# A lower bound for every wave function made of electron pairs in fixed orbitals: 8 electrons in 6 orbitals of formyl fluoride with its O–C bond stretched to 1.85 Å

Formyl fluoride (CHFO, SMILES O=CF), with its O–C bond stretched from 1.17 to 1.85 Å. It lies in the xy plane. Bond lengths in Å: C–H 1.10. We keep 8 electrons in 6 localized RHF/cc-pVDZ orbitals, and freeze the other 16. Filled in the mean field: 1 = s(O), 2 = σ(C–H), 3 = pz(O), 4 = p(O). Empty: 5 = pz(C), 6 = σ*(C–H). Only h_pp and the Coulomb and exchange integrals are kept, as no others matter below.

H = Σ h_pq E_pq + ½ Σ (pq|rs) (E_pq E_rs − δ_qr E_ps), where E_pq = a†_p↑ a_q↑ + a†_p↓ a_q↓. It is defined by these rounded integrals, in units of 10 millihartree, with h_pq = h_qp and (pq|rs) = (qp|rs) = (rs|pq). Any others are zero.
h11 = −503, h22 = −289, h33 = −426, h44 = −434, h55 = −257, h66 = −196
(11|11) = 81, (11|22) = 22, (11|33) = 73, (11|44) = 75, (11|55) = 28, (11|66) = 22, (22|22) = 72, (22|33) = 23, (22|44) = 23, (22|55) = 49, (22|66) = 64, (33|33) = 72, (33|44) = 67, (33|55) = 30, (33|66) = 23, (44|44) = 77, (44|55) = 28, (44|66) = 22, (55|55) = 57, (55|66) = 47, (66|66) = 63
(13|13) = 14, (14|14) = 15, (15|15) = 1, (25|25) = 4, (26|26) = 15, (34|34) = 4, (35|35) = 4, (56|56) = 3

Proved bounds are rounded outwards, the gaps between them come from the printed numbers, and a number after “at most” is rounded up. Means, estimates and other approximate numbers below are rounded one at a time, so a list of them can miss its exact total in the last digit, and one that shows as zero may just be small.

Let E be the lowest energy of 8 electrons among states in which each of these orbitals is either empty or doubly occupied (seniority zero). They include perfect pairing, the antisymmetrized geminal power and pair coupled cluster in these orbitals, so a lower bound on E limits the expectation value of H in any of those wave functions.

## Pairs as hard-core bosons

Let b_p = a_p↓ a_p↑ and N_p = b_p†b_p, which is 0 or 1. The b of different orbitals commute, and b_p b_p† = 1 − N_p. On these states
H = Σ_p (2 h_pp + (pp|pp)) N_p + Σ_{p<q} (4 (pp|qq) − 2 K_pq) N_p N_q + Σ_{p<q} K_pq (b_p†b_q + b_q†b_p),
with K_pq = (pq|pq). Count departures from the mean-field state Φ by x_i = 1 − N_i for its filled orbitals and x_a = N_a for its empty ones. Then the first two sums are
D = −1936 + 303 x1 + 234 x2 + 164 x3 + 169 x4 + 65 x5 + 165 x6 + 88 x1x2 + 264 x1x3 + 270 x1x4 − 110 x1x5 − 88 x1x6 + 92 x2x3 + 92 x2x4 − 188 x2x5 − 226 x2x6 + 260 x3x4 − 112 x3x5 − 92 x3x6 − 112 x4x5 − 88 x4x6 + 182 x5x6

## A trial state

Moving a pair from i to a raises D by some Δ. If that were the only excitation, it would have the amplitude −t, with t = K/(Δ/2 + √(Δ²/4 + K²)), and would lower the energy by K t. These are the main ones.

| i → a | K | Δ | t | K t |
| --- | --- | --- | --- | --- |
| 1 → 5 | 1 | 258 | 0.004 | 0.00 |
| 2 → 5 | 4 | 111 | 0.036 | 0.14 |
| 2 → 6 | 15 | 173 | 0.086 | 1.29 |
| 3 → 5 | 4 | 117 | 0.034 | 0.14 |

Tuning the amplitudes numerically for the lowest energy gives
ψ = exp(−0.03 b5†b2 − 0.09 b6†b2 − 0.03 b5†b3) Φ.
Summing exactly over its 5 configurations gives ⟨x⟩ ≈ (0.000, 0.009, 0.001, 0.000, 0.002, 0.008). D has the mean −1934.407 and the hops −3.137, both rounded up, so E ≤ −1937.54.

## A nearly linear bound on D

The squares will need a positive multiple of each x, so first get rid of most of D's products. They are large, but they are nearly those of the square of the total charge. With y_i = −x_i and y_a = x_a, the sum Σ y is zero, so we may subtract (Σ λ_p y_p)(Σ y). That takes λ_p + λ_q from the coefficient of each y_p y_q, and λ_p from that of x_p, as x² = x. If every y_p y_q had the same coefficient, taking each λ to be half of it would remove them all. In general we tune the λ numerically for the best final bound, together with the bounds on the products that remain. That tuning allows the square of any combination of the b, or of the b†, and not only the simpler squares in the next section. Tuning the λ, with general squares and nothing rounded, reaches a lower bound of about −1937.56 (computed, not proved). With
λ = (9, 81, 11, 11, 101, 81),
D = −1936 + 294 x1 + 153 x2 + 153 x3 + 158 x4 − 36 x5 + 84 x6 − 2 x1x2 + 244 x1x3 + 250 x1x4 + 2 x1x6 − 6 x2x5 − 64 x2x6 + 238 x3x4 + 4 x4x6
Drop the positive products. Bound each negative one by its own x, using x_p (1 − x_q) ≥ 0:
−2 x1x2 ≥ −2 x1, −6 x2x5 ≥ −6 x5, −64 x2x6 ≥ −64 x6
That leaves
D ≥ −1936 + 292 x1 + 153 x2 + 153 x3 + 158 x4 − 42 x5 + 20 x6

## Squares that vanish to first order

To first order in its amplitudes, a state like ψ is annihilated by B_i = b_i† + Σ_a t_ia b_a† and by B_a = b_a + Σ_i t_ia b_i. Subtract Σ z_p B_p†B_p from H. That removes the hop between i and a exactly if t_ia = K_ia/(z_i + z_a). The squares of the B also contain z_p x_p + r_p (1 − x_p), where r_p = Σ_q z_q t_pq², which we round up, and the r are what lowers the bound. A hop c between two filled or two empty orbitals becomes a square when |c| (x_p + x_q) is added, so that is taken from the x too. The z should be as large as all this allows. Subtracting μ Σ y trades the filled orbitals' coefficients against the empty ones'. The numerically tuned value μ = −90 leaves room for
z = (172.9, 63.7, 44.9, 48.9, 45.3, 107.6)
B1 = b1† + (1/218.2) b5†
B2 = b2† + (4/109) b5† + (15/171.3) b6†
B3 = b3† + (4/90.2) b5†
B4 = b4†
B5 = b5 + (1/218.2) b1 + (4/109) b2 + (4/90.2) b3
B6 = b6 + (15/171.3) b2

The squares' cross terms also change the hops between two filled or two empty orbitals, to c = K_pq − Σ_s z_s t_ps t_qs. The table below adds up their unrounded sizes for each orbital, and rounds up. The c are about
−0.01 for 1–2, 13.99 for 1–3, 15.00 for 1–4, −0.07 for 2–3, 0.00 for 2–4, 4.00 for 3–4, 2.80 for 5–6

| orbital | coefficient of x, with μ | z | r | sizes of its leftover hops | what is left |
| --- | --- | --- | --- | --- | --- |
| 1 | 202 | 172.9 | 0.001 | 29 | 0.101 |
| 2 | 63 | 63.7 | 0.887 | 0.09 | 0.097 |
| 3 | 63 | 44.9 | 0.09 | 18.07 | 0.12 |
| 4 | 68 | 48.9 | 0 | 19 | 0.1 |
| 5 | 48 | 45.3 | 0.178 | 2.8 | 0.078 |
| 6 | 110 | 107.6 | 0.489 | 2.8 | 0.089 |

No leftover is negative. Hence E ≥ −1936 − 0.001 − 0.887 − 0.09 − 0.178 − 0.489 = −1937.645.

The lower bound is at most 0.11 below the upper bound. Evaluating each nonnegative part in ψ shows where that slack lies.

| part | slack |
| --- | --- |
| the squares for the filled orbitals | 0.02 |
| the squares for the empty orbitals | 0.01 |
| the squares for the leftover hops | 0.06 |
| the products that were dropped or bounded | 0.01 |
| the leftover terms in x, and rounding | 0.00 |
| rounding of the total and of the rows above | 0.01 |

## Putting the other hops to work

A hop K between two filled or two empty orbitals was paid for by the plain square of b_p + b_q or its adjoint, which doesn't vanish on ψ. Use the square of B_p + B_q instead. It pays for part of the main hops as well, and should win back up to about K Σ_s (t_ps + t_qs)².

| hop | K | estimated gain |
| --- | --- | --- |
| 1–3 | 14 | 0.03 |
| 1–4 | 15 | 0.00 |
| 3–4 | 4 | 0.01 |
| 5–6 | 3 | 0.05 |

Do this for 1–3, 3–4 and 5–6, and skip any hop whose estimate is under 5% of the largest. So subtract Σ Z_pq B_p†B_q, where the matrix Z has z on its diagonal and these K off it, and is positive definite. The amplitudes must now solve Σ_j Z_ij t_ja + Σ_b t_ib Z_ba = K_ia, and r_p = Σ t_pq Z_qs t_sp. With μ = −97, take
z = (179.9, 56.8, 55.9, 45.9, 54.9, 117.2)
B1 = b1† + 0.0021 b5†
B2 = b2† + 0.0335 b5† + 0.0856 b6†
B3 = b3† + 0.0359 b5† − 0.0006 b6†
B4 = b4† − 0.0014 b5†
B5 = b5 + 0.0021 b1 + 0.0335 b2 + 0.0359 b3 − 0.0014 b4
B6 = b6 + 0.0856 b2 − 0.0006 b3

The squares' cross terms also change the hops between two filled or two empty orbitals, to c = K_pq − Z_pq − Σ t_ps Z_su t_uq. The table below adds up their unrounded sizes for each orbital, and rounds up. The c are about
0.00 for 1–2, 0.00 for 1–3, 15.00 for 1–4, −0.07 for 2–3, 0.00 for 2–4, 0.00 for 3–4, −0.16 for 5–6

| orbital | coefficient of x, with μ | z | r | sizes of its leftover hops | what is left |
| --- | --- | --- | --- | --- | --- |
| 1 | 195 | 179.9 | 0.001 | 15.01 | 0.091 |
| 2 | 56 | 56.8 | 0.938 | 0.08 | 0.058 |
| 3 | 56 | 55.9 | 0.071 | 0.08 | 0.091 |
| 4 | 61 | 45.9 | 0.001 | 15.01 | 0.091 |
| 5 | 55 | 54.9 | 0.139 | 0.17 | 0.069 |
| 6 | 117 | 117.2 | 0.417 | 0.17 | 0.047 |

No leftover is negative. Rounding the amplitudes leaves hops between filled and empty orbitals whose sizes add up to at most 0.026. Hence E ≥ −1936 − 0.001 − 0.938 − 0.071 − 0.001 − 0.139 − 0.417 − 0.026 = −1937.593.

The lower bound is at most 0.06 below the upper bound. Evaluating each nonnegative part in ψ shows where that slack lies.

| part | slack |
| --- | --- |
| the squares for the filled orbitals | 0.01 |
| the squares for the empty orbitals | 0.01 |
| the squares for the leftover hops | 0.00 |
| the products that were dropped or bounded | 0.01 |
| the leftover terms in x, and rounding | 0.03 |

## Result

So, rounding outwards, −1937.60 ≤ E ≤ −1937.54 is proved for this Hamiltonian. The window is 0.06 wide (about 0.60 millihartree), against the 1.54 by which the upper bound lies below the mean-field determinant. Diagonalizing in floating point gives E ≈ −1937.55, which isn't part of the proof.

# The same method for two Si–H σ bonds of silirane with its Si–H9 bond stretched to 2.90 Å

Silirane (C₂H₆Si, SMILES C1C[SiH2]1, with its heavy atoms numbered from the left), with its Si–H9 bond stretched from 1.45 to 2.90 Å. Bond lengths in Å: Si–H8 1.45. We keep 4 electrons in 4 localized RHF/cc-pVDZ orbitals, and freeze the other 28. Filled in the mean field: 1 = σ(Si–H8), 2 = σ(Si–H9). Empty: 3 = σ*(Si–H9), 4 = σ*(Si–H8).

H = Σ h_pq E_pq + ½ Σ (pq|rs) (E_pq E_rs − δ_qr E_ps), where E_pq = a†_p↑ a_q↑ + a†_p↓ a_q↓. It is defined by these rounded integrals, in units of 5 millihartree, with h_pq = h_qp and (pq|rs) = (qp|rs) = (rs|pq). Any others are zero.
h11 = −321, h22 = −225, h33 = −205, h44 = −186, h12 = −7, h13 = −3, h14 = 4, h23 = −13, h24 = −12, h34 = −21
(11|11) = 117, (11|22) = 42, (11|33) = 52, (11|44) = 101, (22|22) = 77, (22|33) = 72, (22|44) = 44, (33|33) = 74, (33|44) = 53, (44|44) = 96
(12|12) = 2, (13|13) = 3, (14|14) = 23, (23|23) = 26, (24|24) = 3, (34|34) = 4
(11|12) = −3, (11|13) = −4, (11|14) = −14, (11|23) = 14, (11|24) = 10, (11|34) = −1, (22|12) = 2, (22|13) = 5, (22|14) = 5, (22|23) = −12, (22|24) = −4, (22|34) = 5, (33|12) = 2, (33|13) = 3, (33|14) = 7, (33|23) = −5, (33|24) = −2, (33|34) = 2, (44|12) = −2, (44|13) = −2, (44|14) = −14, (44|23) = 13, (44|24) = 8, (44|34) = −1
(12|13) = 2, (12|14) = 4, (12|23) = 2, (12|34) = 1, (13|14) = 1, (13|34) = 3, (14|23) = 3, (14|24) = −2, (23|24) = 5, (23|34) = −3, (24|34) = 1

Let E be the lowest energy of 4 electrons among states in which each of these orbitals is either empty or doubly occupied (seniority zero).

## Pairs as hard-core bosons

On these states
H = Σ_p (2 h_pp + (pp|pp)) N_p + Σ_{p<q} (4 (pp|qq) − 2 K_pq) N_p N_q + Σ_{p<q} K_pq (b_p†b_q + b_q†b_p),
with K_pq = (pq|pq). Count departures from the mean-field state Φ by x_i = 1 − N_i for its filled orbitals and x_a = N_a for its empty ones. Then the first two sums are
D = −734 + 361 x1 + 209 x2 + 102 x3 + 252 x4 + 164 x1x2 − 202 x1x3 − 358 x1x4 − 236 x2x3 − 170 x2x4 + 204 x3x4

## A trial state

| i → a | K | Δ | t | K t |
| --- | --- | --- | --- | --- |
| 1 → 3 | 3 | 261 | 0.011 | 0.03 |
| 1 → 4 | 23 | 255 | 0.0895 | 2.06 |
| 2 → 3 | 26 | 75 | 0.3128 | 8.13 |
| 2 → 4 | 3 | 291 | 0.010 | 0.03 |

Tuning the amplitudes numerically for the lowest energy gives
ψ = exp(−0.01 b3†b1 − 0.09 b4†b1 − 0.31 b3†b2 − 0.01 b4†b2) Φ.
Summing exactly over its 6 configurations gives ⟨x⟩ ≈ (0.008, 0.088, 0.088, 0.008). D has the mean −725.328 and the hops −18.879, both rounded up, so E ≤ −744.20.

## A nearly linear bound on D

With y_i = −x_i and y_a = x_a, the sum Σ y is zero, so we may subtract (Σ λ_p y_p)(Σ y). Tuning the λ, with general squares and nothing rounded, reaches a lower bound of about −744.26 (computed, not proved). With
λ = (121, 44, 81, 126),
D = −734 + 240 x1 + 165 x2 + 21 x3 + 126 x4 − x1x2 − 111 x1x4 − 111 x2x3 − 3 x3x4
Drop the positive products. Bound each negative one by its own x, using x_p (1 − x_q) ≥ 0:
−x1x2 ≥ −x1, −111 x1x4 ≥ −39 x1 − 72 x4, −111 x2x3 ≥ −72 x2 − 39 x3, −3 x3x4 ≥ −3 x4
That leaves
D ≥ −734 + 200 x1 + 93 x2 − 18 x3 + 51 x4

## Squares that vanish to first order

Subtract Σ z_p B_p†B_p from H. That removes the hop between i and a exactly if t_ia = K_ia/(z_i + z_a). The numerically tuned value μ = −56 leaves room for
z = (143.3, 39.6, 38.8, 104.7)
B1 = b1† + (3/182.1) b3† + (23/248) b4†
B2 = b2† + (26/78.4) b3† + (3/144.3) b4†
B3 = b3 + (3/182.1) b1 + (26/78.4) b2
B4 = b4 + (23/248) b1 + (3/144.3) b2

The squares' cross terms also change the hops between two filled or two empty orbitals, to c = K_pq − Σ_s z_s t_ps t_qs. The table below adds up their unrounded sizes for each orbital, and rounds up. The c are about
1.59 for 1–2, 3.51 for 3–4

| orbital | coefficient of x, with μ | z | r | sizes of its leftover hops | what is left |
| --- | --- | --- | --- | --- | --- |
| 1 | 144 | 143.3 | 0.912 | 1.59 | 0.022 |
| 2 | 37 | 39.6 | 4.313 | 1.59 | 0.123 |
| 3 | 38 | 38.8 | 4.395 | 3.51 | 0.085 |
| 4 | 107 | 104.7 | 1.25 | 3.51 | 0.04 |

No leftover is negative. Hence E ≥ −734 − 0.912 − 4.313 − 4.395 − 1.25 = −744.87.

The lower bound is at most 0.67 below the upper bound.

| part | slack |
| --- | --- |
| the squares for the filled orbitals | 0.03 |
| the squares for the empty orbitals | 0.03 |
| the squares for the leftover hops | 0.53 |
| the products that were dropped or bounded | 0.05 |
| the leftover terms in x, and rounding | 0.02 |
| rounding of the total and of the rows above | 0.01 |

## Putting the other hops to work

A hop K between two filled or two empty orbitals was paid for by the plain square of b_p + b_q or its adjoint, which doesn't vanish on ψ. Use the square of B_p + B_q instead.

| hop | K | estimated gain |
| --- | --- | --- |
| 1–2 | 2 | 0.27 |
| 3–4 | 4 | 0.54 |

Do this for 1–2 and 3–4. So subtract Σ Z_pq B_p†B_q, where the matrix Z has z on its diagonal and these K off it, and is positive definite. The amplitudes must now solve Σ_j Z_ij t_ja + Σ_b t_ib Z_ba = K_ia, and r_p = Σ t_pq Z_qs t_sp. With μ = −56, take
z = (144.5, 40.7, 41.7, 107.8)
B1 = b1† + 0.0108 b3† + 0.0909 b4†
B2 = b2† + 0.3148 b3† + 0.0105 b4†
B3 = b3 + 0.0108 b1 + 0.3148 b2
B4 = b4 + 0.0909 b1 + 0.0105 b2

The squares' cross terms also change the hops between two filled or two empty orbitals, to c = K_pq − Z_pq − Σ t_ps Z_su t_uq. The table below adds up their unrounded sizes for each orbital, and rounds up. The c are about
−0.36 for 1–2, −0.33 for 3–4

| orbital | coefficient of x, with μ | z | r | sizes of its leftover hops | what is left |
| --- | --- | --- | --- | --- | --- |
| 1 | 144 | 144.5 | 0.904 | 0.36 | 0.044 |
| 2 | 37 | 40.7 | 4.171 | 0.36 | 0.111 |
| 3 | 38 | 41.7 | 4.064 | 0.34 | 0.024 |
| 4 | 107 | 107.8 | 1.203 | 0.34 | 0.063 |

No leftover is negative. Rounding the amplitudes leaves hops between filled and empty orbitals whose sizes add up to at most 0.01. Hence E ≥ −734 − 0.904 − 4.171 − 4.064 − 1.203 − 0.01 = −744.352.

The lower bound is at most 0.16 below the upper bound.

| part | slack |
| --- | --- |
| the squares for the filled orbitals | 0.00 |
| the squares for the empty orbitals | 0.00 |
| the squares for the leftover hops | 0.06 |
| the products that were dropped or bounded | 0.05 |
| the leftover terms in x, and rounding | 0.03 |
| rounding of the total and of the rows above | 0.02 |

## Testing a natural-orbital functional

Piris's functional PNOF7 prescribes the means of x_p x_q and b_p†b_q directly, without a wave function. Pair the orbitals as 1–4 and 2–3, and let φ_p = √(⟨x_p⟩(1 − ⟨x_p⟩)). The two orbitals of a pair are excited together, with ⟨b_i†b_a⟩ = −φ_i. Orbitals of different pairs are excited independently, and yet have ⟨b_p†b_q⟩ = −φ_p φ_q. With ⟨x⟩ = 0.011 and 0.095 for the pairs, which is near its minimum, and 0 for any other orbital, its energy is about −744.85. That is below the bound, so no paired state has these means, and some part of the proof must be negative for them.

| part | value for PNOF7 |
| --- | --- |
| the squares for the filled orbitals | −0.26 |
| the squares for the empty orbitals | −0.42 |
| the squares for the leftover hops | 0.12 |
| the products that were dropped or bounded | 0.04 |
| the leftover terms in x, and rounding | 0.03 |
| rounding of the total and of the rows above | −0.01 |

## Is the true ground state paired?

Now allow any state, and let E′ be the lowest energy of all. Diagonalizing numerically gives E′ ≈ −746.291. That is below the lower bound on E, which suggests that the answer is no, but isn't a proof.

H is small enough to diagonalize numerically, so we use the ground state and its energy to choose a short trial state, allowing up to six configurations and 20 determinants in all. For an upper bound, mix these configurations, where |20↑↓⟩ means a†_1↑ a†_1↓ a†_3↑ a†_4↓ acting on the vacuum, and so on:
φ1 = |2200⟩
φ2 = |2020⟩
φ3 = |0202⟩
φ4 = |20↑↓⟩ − |20↓↑⟩
The determinant |2200⟩ has the energy −2·321 − 2·225 + 117 + 77 + 4·42 − 2·2 = −734. By the Slater–Condon rules, the lower triangle of ⟨φi|H + 734|φj⟩ is
φ1: 0
φ2: 26, 75
φ3: 23, 0, 255
φ4: 10, −44, 0, 310
Take ψ′ = 50 φ1 − 17 φ2 − 4 φ3 − 4 φ4. Then ⟨ψ′|H + 734|ψ′⟩ = −32669 and ⟨ψ′|ψ′⟩ = 2837, so E′ ≤ −734 − 32669/2837 ≤ −745.51.

That is below the bound on E, so every paired wave function in these orbitals misses the true energy by at least 1.15.

## Result

So, rounding outwards, −744.36 ≤ E ≤ −744.20 is proved for this Hamiltonian. The window is 0.16 wide (about 0.80 millihartree), against the 10.2 by which the upper bound lies below the mean-field determinant. Diagonalizing in floating point gives E ≈ −744.22, which isn't part of the proof.